A conformal image of the disc, of degree 4

The region is the image of |z| < 1 under f = z + z²/3 + 2z³/9 + z⁴/6. Bound the lowest eigenvalue λ of the continuum −∇² with a hard wall.

Bounds are rounded outwards (lower ones down, upper ones up). Gaps and percentages come from the printed bounds.

Here f′ = 1 + 2z/3 + 2z²/3 + 2z³/3. As (1 − z)f′ = 1 − z/3 − 2z⁴/3 has a positive real part, f is close-to-convex and so one-to-one (Kaplan). Pulled back to the disc, with z = r exp(iθ), the problem is −∇²ψ = λ|f′|²ψ. The area is π(1 + 2/9 + 4/27 + 1/9) ≤ 1.48149π, so with j = 2.4048255…, Faber–Krahn gives λ ≥ j²/1.48149 ≥ 3.903. The trial state 1 − r² gives λ ≤ 1/(1/6 + 1/54 + 1/135 + 1/270) ≤ 5.095. The torsion function solves −∇²w₁ = |f′|² term by term:

source | term of w₁ | ∫source×w₁/π
1 | (1 − r²)/4 | 19/120
4r²/9 | (1 − r⁴)/36 | 59/2430
4r⁴/9 | (1 − r⁶)/81 | 0.012408
4r⁶/9 | (1 − r⁸)/144 | 0.007558
4r/3 × cos θ | (r − r³)/6 × cos θ | 23/810
8r³/9 × cos θ | (r − r⁵)/27 × cos θ | 71/7290
8r⁵/9 × cos θ | (r − r⁷)/54 × cos θ | 0.005957
4r²/3 × cos 2θ | (r² − r⁴)/9 × cos 2θ | 7/810
8r⁴/9 × cos 2θ | (r² − r⁶)/36 × cos 2θ | 17/4860
4r³/3 × cos 3θ | (r³ − r⁵)/12 × cos 3θ | 1/360

The last column adds up to m₁ ≤ 0.26159. The disc with the same torsional rigidity πm₁ has a lower level (Kohler-Jobin), so λ ≥ j²/√(8m₁) ≥ 3.9977. Iterate −∇²wₙ₊₁ = |f′|²wₙ exactly, with mₙ = ∫|f′|²wₙ/π and m₀ = area/π. Then wₙ has the energy m₂ₙ₋₁/m₂ₙ, an upper bound, and the variance m₂ₙ₋₂/m₂ₙ − (m₂ₙ₋₁/m₂ₙ)². From below, Payne–Rayner's (∫ψ)² ≥ (4π/λ)∫ψ² gives λ²ⁿ⁺¹ ≥ 4/m₂ₙ, and Temple can use λ₂ ≥ 7.8, twice Faber–Krahn's bound (Krahn–Szegő).

n | m₂ₙ₋₁ | m₂ₙ | variance | Payne–Rayner | Temple | upper | Temple's gap/upper | time so far
1 | 0.2615884 | 0.06221711 | 6.134 | 4.0060 | 2.498 | 4.205 | 41% | 2 ms
2 | 0.01529351 | 0.003779912 | 0.090 | 4.0263 | 4.022 | 4.046 | 0.59% | 7 ms
3 | 0.0009351877 | 0.0002314207 | 0.00325 | 4.0306 | 4.04020 | 4.041072 | 0.022% | 30 ms

The best mixtures of the first two, three and four iterates put λ in [4.030, 4.042], [4.040834, 4.040874] and [4.040867, 4.040869]. Against the last upper bound, Faber–Krahn is 3.4% too low, and Kohler-Jobin 1.1%.